Anderson's cluster bound for the transverse-field Ising model on the infinite kagome lattice

Each site is bonded to its four nearest neighbours. With Pauli matrices, H = Σ J ZᵢZⱼ − Σ h Xᵢ. Enclose the ground-state energy per site, e₀, for
  (a) J = −1; h = 5
  (b) J = −1; h = 4
  (c) J = −1; h = 6

Bounds are rounded outwards (lower ones down, upper ones up). Percentages come from the rounded numbers as printed.

(a) The lattice contains a star with four arms, with bonds 1–2, 1–3, 1–4, 1–5. Let K be the same model on this cluster, with J = −1; h = 6 on site 1 and 1 elsewhere. Its couplings total ΣJ = −4, Σh = 10, which is what H has for 2 sites, counting half of each bond at a site. The lattice's symmetries reach every site and every bond, so all copies of K add up to a multiple of H. Hence e₀ is at least K's lowest level divided by that number of sites.

No off-diagonal element is positive, so by Perron–Frobenius some ground state is nonnegative and has every symmetry. Up to the site permutations (2 3 4 5) and (2 3), and flipping all spins, the amplitudes (with their weights) are ψ₁ on ↑↑↑↑↑ (2), ψ₂ on ↓↑↑↑↑ (2), ψ₃ on ↑↓↑↑↑ (8), ψ₄ on ↓↓↑↑↑ (8), ψ₅ on ↑↓↓↑↑ (12). The weight w counts the configurations that share an amplitude. K is symmetric for the squared norm Σ wψ², and ⟨K⟩ = Σ wψ(Kψ)/Σ wψ². On the amplitudes, K acts as
  (Kψ)₁ = −4ψ₁ − 6ψ₂ − 4ψ₃
  (Kψ)₂ = −6ψ₁ + 4ψ₂ − 4ψ₄
  (Kψ)₃ = −ψ₁ − 2ψ₃ − 6ψ₄ − 3ψ₅
  (Kψ)₄ = −ψ₂ − 6ψ₃ + 2ψ₄ − 3ψ₅
  (Kψ)₅ = −2ψ₃ − 2ψ₄ − 6ψ₅
For any positive ψ, the lowest level is a weighted average of the entry-by-entry ratios Kψ/ψ, as the overlap of ψ with that nonnegative ground state shows. So the least ratio is a lower bound (Barta). ψ = (89, 51, 64, 48, 52) gives Kψ = (−918, −522, −661, −495, −536), so e₀ ≥ (−661/64)/2 = −661/128 ≥ −5.1641.

For an upper bound, give every site the unnormalized amplitudes (1, 1) on ↑, ↓, with ⟨Z⟩ = 0 and ⟨X⟩ = 1. With 2 bonds per site, e₀ ≤ −5.

Hence −5.1641 ≤ e₀ ≤ −5, a gap of 3.3% of the trial energy's depth below the spectrum's mean (at 0).

(b) The lattice contains a bow tie, with bonds 1–2, 1–3, 2–3, 3–4, 3–5, 4–5. Let K be the same model on this cluster, with J = −1; h = 4 on site 3 and 2 elsewhere. Its couplings total ΣJ = −6, Σh = 12, which is what H has for 3 sites.

Up to the site permutations (1 4 2 5) and (1 2), and flipping all spins, the amplitudes (with their weights) are ψ₁ on ↑↑↑↑↑ (2), ψ₂ on ↓↑↑↑↑ (8), ψ₃ on ↑↑↓↑↑ (2), ψ₄ on ↓↓↑↑↑ (4), ψ₅ on ↓↑↓↑↑ (8), ψ₆ on ↓↑↑↓↑ (8). Now
  (Kψ)₁ = −6ψ₁ − 8ψ₂ − 4ψ₃
  (Kψ)₂ = −2ψ₁ − 2ψ₂ − 2ψ₄ − 4ψ₅ − 4ψ₆
  (Kψ)₃ = −4ψ₁ + 2ψ₃ − 8ψ₅
  (Kψ)₄ = −4ψ₂ − 6ψ₄ − 4ψ₅
  (Kψ)₅ = −4ψ₂ − 2ψ₃ − 2ψ₄ + 2ψ₅ − 4ψ₆
  (Kψ)₆ = −4ψ₂ − 4ψ₅ − 2ψ₆
ψ = (78, 46, 39, 47, 32, 29) gives Kψ = (−992, −586, −490, −594, −408, −370), so e₀ ≥ (−370/29)/3 = −370/87 ≥ −4.2529.

For an upper bound, give every site the unnormalized amplitudes (1, 1) on ↑, ↓, with ⟨Z⟩ = 0 and ⟨X⟩ = 1. With 2 bonds per site, e₀ ≤ −4.

Hence −4.2529 ≤ e₀ ≤ −4, a gap of 6.3% of the trial energy's depth below the spectrum's mean (at 0).

(c) The lattice contains a bow tie, with bonds 1–2, 1–3, 2–3, 3–4, 3–5, 4–5. Let K be the same model on this cluster, with J = −1; h = 6 on site 3 and 3 elsewhere. Its couplings total ΣJ = −6, Σh = 18, which is what H has for 3 sites.

Now
  (Kψ)₁ = −6ψ₁ − 12ψ₂ − 6ψ₃
  (Kψ)₂ = −3ψ₁ − 2ψ₂ − 3ψ₄ − 6ψ₅ − 6ψ₆
  (Kψ)₃ = −6ψ₁ + 2ψ₃ − 12ψ₅
  (Kψ)₄ = −6ψ₂ − 8ψ₄ − 6ψ₅
  (Kψ)₅ = −6ψ₂ − 3ψ₃ − 3ψ₄ + 2ψ₅ − 6ψ₆
  (Kψ)₆ = −6ψ₂ − 6ψ₅ − 4ψ₆
ψ = (86, 62, 54, 64, 49, 46) gives Kψ = (−1584, −1144, −996, −1178, −904, −850), so e₀ ≥ (−425/23)/3 = −425/69 ≥ −6.1595.

For an upper bound, give every site the unnormalized amplitudes (1, 1) on ↑, ↓, with ⟨Z⟩ = 0 and ⟨X⟩ = 1. With 2 bonds per site, e₀ ≤ −6.

Hence −6.1595 ≤ e₀ ≤ −6, a gap of 2.7% of the trial energy's depth below the spectrum's mean (at 0).